Two qubits with YY coupling, and two modes with anisotropic and longitudinal coupling

With Pauli matrices X, Y, Z and untruncated oscillators a and b, in units of a's quantum,
H = 1.5(Z₁ + Z₂) + Y₁Y₂ + a†a + 1.5b†b + [(0.3(X₁ + X₂) + 0.15i(Y₁ + Y₂))a† + h.c.] + (0.3Z₁ + 0.15Z₂)(b + b†).
Bound the ground energy E from below, by sums of squares and by constraints on the ground state's moments.

Bounds are rounded outwards (lower ones down, upper ones up). Gaps and percentages come from the printed numbers.

H is real and commutes with Z₁Z₂(−1)^(a†a). A Ritz state with up to 6 quanta gives E ≤ −3.36976809, which is S ≈ 0.207 below the uncoupled level at −3.1623. Dropping the squares A†A with A = 0.3(X₁ + X₂) + 0.15i(Y₁ + Y₂) + a and 1.5A†A with A = 0.2Z₁ + 0.1Z₂ + b leaves −0.3 + 1.59(Z₁ + Z₂) − 0.18X₁X₂ + 0.955Y₁Y₂ − 0.06Z₁Z₂, so E ≥ −3.7365, a gap of 1.8 S.

Any other squares A†A may be dropped too, if what remains acts on the qubits alone. Letting A combine a, a†, b, b† and qubit operators of the same symmetry gives −3.3740, closing 99% of that gap. Further terms in A, the best pair first, with the runners-up in brackets:
X₁b and X₁b†: −3.3713, 99.6% closed (in their place, the pair with X₁a would reach about −3.3713 and that with X₂b −3.3718).

Pruned and rounded, such a certificate is H = R + Σ Qᵢⱼvᵢ†vⱼ, with Q positive semidefinite and given by its lower triangle:
v = (X₁, iY₁, X₂, iY₂, iY₁Z₂, a, a†),
Q = [0.55; −0.397, 0.305; 0.276, −0.202, 0.55; −0.378, 0.29, −0.574, 0.633; 0.246, −0.176, 0.246, −0.282, 0.148; 0.134, 0.022, 0.134, −0.048, 0.098, 0.929; 0.166, −0.128, 0.166, −0.198, 0.098, 0, 0.071].
v = (Z₁, Z₂, iY₁X₂, b),
Q = [0.061; 0.03, 0.016; 0, 0, 0.001; 0.3, 0.15, 0, 1.5].
Expanding reproduces H's terms with oscillators, here up to adjoints:
X₁a: 0.134 + 0.166 = 0.3
iY₁a: −0.022 − 0.128 = −0.15
X₂a: 0.134 + 0.166 = 0.3
iY₂a: 0.048 − 0.198 = −0.15
Z₁b: 0.3
Z₂b: 0.15
a†a: 0.929 + 0.071 = 1
b†b: 1.5
iY₁Z₂a: −0.098 + 0.098 = 0
What remains is R = −2.335 + 0.706Z₁ + 0.704Z₂ − 0.552X₁X₂ − 0.072Y₁Y₂ + 0.432Z₁Z₂, whose lowest eigenvalue gives E ≥ −3.393. This short version closes 94% of the first gap.

Allowing every A that is linear in the oscillators is the same as minimizing ⟨H⟩ over moments of degree 2 with all ⟨A†A⟩ ≥ 0, and gives −3.36976860. An eigenstate also has ⟨[H, O]⟩ = 0.
A ground state has ⟨O†[H, O]⟩ ≥ 0 as well, since O cannot lower its energy. The cases that limit the fourth moments are
O = a²: ⟨0.6(X₁a†²a + X₂a†²a) + 0.3i(Y₁a†²a + Y₂a†²a) + 2a†²a²⟩ ≤ 0.
O = ab: ⟨0.3(Z₁a†b†a + X₁a†b†b + X₂a†b†b) + 0.15Z₂a†b†a + 0.15i(Y₁a†b†b + Y₂a†b†b) + 2.5a†b†ab⟩ ≤ 0.
O = b²: ⟨0.6Z₁b†²b + 0.3Z₂b†²b + 3b†²b²⟩ ≤ 0.

In the table O runs over the products whose commutator fits the degree, and ⟨Oᵢ†[H, Oⱼ]⟩ is a positive matrix.
constraints | moments | lower bound | gap/S | time
degree 2: squares | 65 | −3.36976860 | 2.5e-6 | 10 ms
and [H, O] | 65 | −3.36976834 | 1.2e-6 | 20 ms
and O†[H, O] | 65 | −3.36976834 | 1.2e-6 | 30 ms
degree 4: squares alone | 291 | −3.36976860 | 2.5e-6 | 0.1 s
and O†[H, O] for O = a², ab, b² | 291 | −3.36976815 | 2.9e-7 | 0.2 s
and [H, O] | 291 | −3.36976812 | 1.4e-7 | 0.2 s
and O†[H, O] | 291 | −3.36976812* | 1.4e-7 | 0.4 s
*Proved, but the solver was too inaccurate to tell whether these constraints give more.
Squares of degree 4 alone gain nothing, as their quartic terms cannot cancel. The solver's residuals are bounded with the ground state's ‖aᵏψ‖ ≤ 0.9ᵏ and ‖bᵏψ‖ ≤ 0.3ᵏ, which follow from taking those powers for O. Maximizing ⟨H⟩ under the last row's constraints gives E ≤ −3.3697680 with no trial state.

With ⟨H⟩ held below the Ritz bound, the sixth row encloses these moments of the equal mixture of ground states:
moment | first row's optimum (uncertified) | proved
⟨Z₁⟩ | −0.938 | [−0.9381, −0.9380]
⟨Z₂⟩ | −0.937 | [−0.9371, −0.9370]
⟨Y₁Y₂⟩ | −0.282 | [−0.2819, −0.2818]
⟨X₁a⟩ | −0.104 | [−0.1038, −0.1037]
⟨iY₁a⟩ | 0.070 | [0.0698, 0.0699]
⟨X₂a⟩ | −0.106 | [−0.1065, −0.1064]
⟨iY₂a⟩ | 0.073 | [0.0732, 0.0733]
⟨Z₁b⟩ | −0.270 | [−0.2704, −0.2703]
⟨Z₂b⟩ | −0.269 | [−0.2693, −0.2692]